Bounds from closed walks for the attractive Hubbard model on a chain with four-rings and four sites per cell at n = 1

Spin-½ electrons move on an infinite one-dimensional lattice with sites A, B, C and D in each cell. Each cell's bonds, with the far end's cell offset in brackets, are of three types:
  α: A–B, A–D, B–C, C–D, with t = 1
  β: B–D(1), with t = 1
  γ: B–B(1), D–D(1), with t = 2
Coordination numbers are 2 for A and C, and 5 for B and D.

  H = −Σ_bonds t T_ij + Σ_sites U d_i,

with T_ij = Σ_σ (c†_iσ c_jσ + h.c.), n_i = n_i↑ + n_i↓ and d_i = n_i↑ n_i↓. Here U = −8. There is n = 1 electron per site, and e is the ground-state energy per site. What do closed walks prove about e and ⟨d⟩?

Bounds are rounded outwards (lower ones down, upper ones up). Gaps come from the printed bounds, as does the percentage after “at least”, which is rounded down.

The Langer–Mattis bound. The lattice is bipartite, so averaging over particle–hole conjugation makes every ⟨n_iσ⟩ = ½. Then b_iσ = (2n_i,−σ − 1)c_iσ has {b, b†} = 1 and ⟨{c, b†}⟩ = 0, so c and b obey Pauli's principle as two orbitals would. Since d = (c†b + b†c)/4 + n_σ/2, H is quadratic in them apart from U/4 per site, and a level ε of the hopping matrix gives the block [[ε, −1], [−1, 0]] for each spin. Filling the negative levels gives
  e ≥ −2 − avg √(ε² + 4),
where avg is the mean over that matrix's spectrum. The Fermi sea in a staggered potential ±Δ, averaged over its sign, has ⟨d_i⟩ = ¼ + m_i², m_i being its staggered shift of ⟨n_i↑⟩. With |U|m² ≥ 2Δm − Δ²/|U|,
  e ≤ −2 + Δ²/8 − avg √(ε² + Δ²).

At wave number k the levels solve ε⁴ + (8 cos k)ε³ + (3 + 8 cos 2k)ε² − (12 cos k)ε = 0. Let w count the walks of j steps to each site, weighted by the product of their t. Then Σw², averaged over the start, is M_2j = avg ε^2j.
  From A (and likewise C), by j:
    1: 1 on B, D. Σw² = 2.
    2: 3 on B(−1), D(1); 2 on D(−1), A, C, B(1). Σw² = 34.
    3: 17 on B, D; 8 on B(−2), D(2); 5 on A(−1), C(−1), A(1), C(1); 4 on D(−2), B(2). Σw² = 838.
    4: 77 on B(−1), D(1); 60 on D(−1), B(1); 34 on A, C; 20 on B(−3), D(3); 12 on A(−2), C(−2), A(2), C(2); 8 on D(−3), B(3). Σw² = 22874.
    5: 419 on B, D; 278 on B(−2), D(2); 180 on D(−2), B(2); 137 on A(−1), C(−1), A(1), C(1); 48 on B(−4), D(4); 28 on A(−3), C(−3), A(3), C(3); 16 on D(−4), B(4). Σw² = 653822.
    6: 2087 on B(−1), D(1); 1750 on D(−1), B(1); 888 on B(−3), D(3); 838 on A, C; 496 on D(−3), B(3); 458 on A(−2), C(−2), A(2), C(2); 112 on B(−5), D(5); 64 on A(−4), C(−4), A(4), C(4); 32 on D(−5), B(5). Σw² = 19192322.
  From B (and likewise D), by j:
    1: 2 on B(−1), B(1); 1 on A, C, D(1). Σw² = 11.
    2: 11 on B; 6 on D; 4 on B(−2), B(2), D(2); 3 on A(1), C(1); 2 on A(−1), C(−1). Σw² = 231.
    3: 40 on B(−1), B(1); 37 on D(1); 20 on D(−1); 17 on A, C; 12 on D(3); 8 on B(−3), A(2), C(2), B(3); 4 on A(−2), C(−2). Σw² = 5979.
    4: 231 on B; 188 on D; 154 on D(2); 124 on B(−2), B(2); 77 on A(1), C(1); 60 on A(−1), C(−1); 56 on D(−2); 32 on D(4); 20 on A(3), C(3); 16 on B(−4), B(4); 8 on A(−3), C(−3). Σw² = 167831.
    5: 1069 on D(1); 1018 on B(−1), B(1); 732 on D(−1); 536 on D(3); 419 on A, C; 352 on B(−3), B(3); 278 on A(2), C(2); 180 on A(−2), C(−2); 144 on D(−3); 80 on D(5); 48 on A(4), C(4); 32 on B(−5), B(5); 16 on A(−4), C(−4). Σw² = 4891131.
Carried on to j = 6, this gives M_2 = (2 × 2 + 2 × 11)/4 = 6.5, M_4 = (2 × 34 + 2 × 231)/4 = 132.5, M_6 = (2 × 838 + 2 × 5979)/4 = 3408.5, M_8 = (2 × 22874 + 2 × 167831)/4 = 95352.5, M_10 = 2772476.5 and M_12 ≈ 82381000. Numbers marked ≈ are rounded from exact fractions, which the later steps use.

In x = ε², the square root has negative even derivatives and positive odd ones. So Gauss's quadrature overestimates its mean, and Radau's, with an extra node at x = 0, underestimates it.
  One Gauss node, at M_2: e ≥ −2 − √(6.5 + 4) ≥ −5.2404.
  One Radau node, at M_4/M_2 = 265/13 with weight M_2²/M_4 = 169/530, and Δ = 3.5: −2 + 1.53125 − (361/530) × 3.5 − (169/530)√(265/13 + 12.25) gives e ≤ −4.6742.
More nodes are zeros of the orthogonal polynomials P_(j+1) = εP_j − a_j P_(j−1), with a_j = 6.5, 361/26, 36792/4693, ≈8.3412, ≈6.6259, ≈9.9049. An equation with ≈ has rounded coefficients, and the nodes solve the exact one. Each sum is of weight × square root, and its bound is certified from unrounded values.
  Gauss, to M_6: 361x² − 10189x + 18396 = 0 at 1.938635 and 26.285742; 0.812653 × 2.436931 + 0.187347 × 5.503248 ≈ 3.011396, so e ≥ −5.0114.
  Radau, to M_8, Δ = 3.5: 511x² − 18685x + 112926 = 0 at 7.63995 and 28.92561; 0.52407 × 3.50000 + 0.34138 × 4.45982 + 0.13455 × 6.41682 ≈ 4.22012, so e ≤ −4.6888.
  Gauss, to M_10: x³ − 43.191x² + 408x − 337.65 ≈ 0 at 0.91415, 12.33593 and 29.94141; 0.68484 × 2.21679 + 0.20235 × 4.04177 + 0.11281 × 5.82593 ≈ 2.99322, so e ≥ −4.9933.
  Radau, to M_12, Δ = 3.4: x³ − 53.096x² + 770.18x − 2526.5 ≈ 0 at 4.62872, 17.79635 and 30.67129; 0.45403 × 3.40000 + 0.33673 × 4.02352 + 0.11467 × 5.41815 + 0.09457 × 6.49856 ≈ 4.13441, so e ≤ −4.6894.
Walks of 16 steps give −4.9908 ≤ e ≤ −4.6894, and of 24 or 32 steps give −4.9904 ≤ e ≤ −4.6894, in <0.1 s. By Radau's rule the lower formula is at most −4.9903.

Anderson's bound instead spreads one cell of H − μN over equivalent terms of an operator h on the sites B0 A1 B1 C1 D1 D2, numbered from 1, and takes its lowest level over all particle numbers. Sites are named by position, so B1 is site B of cell 1. The best weights, at μ = −4, round to
  h = −4(T_23 + T_25 + T_34 + T_45)/4 − (T_15 + T_36)/2 − 4(T_13 + T_56)/2 − 16(d_2 + d_4)/2 − 0.45(d_1 + d_6)/2 − 15.55(d_3 + d_5)/2 + 8(n_2 + n_4)/2 + 0.22(n_1 + n_6)/2 + 7.78(n_3 + n_5)/2.
With 0, 1, 2, … electrons the lowest levels are about 0.00, −1.30, −3.46, −4.17, −5.541, −4.34, −5.542, −4.34, −5.543, −4.17, −3.46, −1.30, 0.00. The proved minimum gives e ≥ [−5.5433 − 4 × 4]/4 ≥ −5.3859. A separate certificate, not shown, has less rounded coefficients, and its own minimum over all particle numbers gives −5.3856.
Below, U varies, and the best bounds' gap is relative to U/2 minus the upper bound.
U | Langer–Mattis | cluster | upper bound | gap
−2 | −2.5179 | −3.0413 | −2.3889 | 9.3%
−4 | −3.2922 | −3.7823 | −3.0639 | 21%
−8 | −4.9904 | −5.3856 | −4.6894 | 44%
−16 | −8.6583 | −8.9122 | −8.3864 | 70%
−32 | −16.3791 | −16.5156 | −16.2004 | 89%
The cluster is better in no row. At large |U| the two formulas tend to U/2 − 13/|U| and U/2 − 6.5/|U|.

At U = −8, a matrix-product state of bond dimension 100 improves the upper bound to −4.7884, so at least 32% of the gap between the two 32-step bounds lies on the upper side. Thus −4.9904 ≤ e ≤ −4.7884. The lower bound comes from walks of 32 steps, by a separate certificate that is not shown. Since e is concave in U with slope ⟨d⟩, the chord to U = −2 gives ⟨d⟩ ≥ (−2.5179 + 4.7884)/6 ≥ 0.378, and that to U = −32 gives ⟨d⟩ ≤ (−4.7884 + 16.3791)/24 ≤ 0.483. Uncertified, the lower formula's slope is 0.441, and the best trial state has 0.432.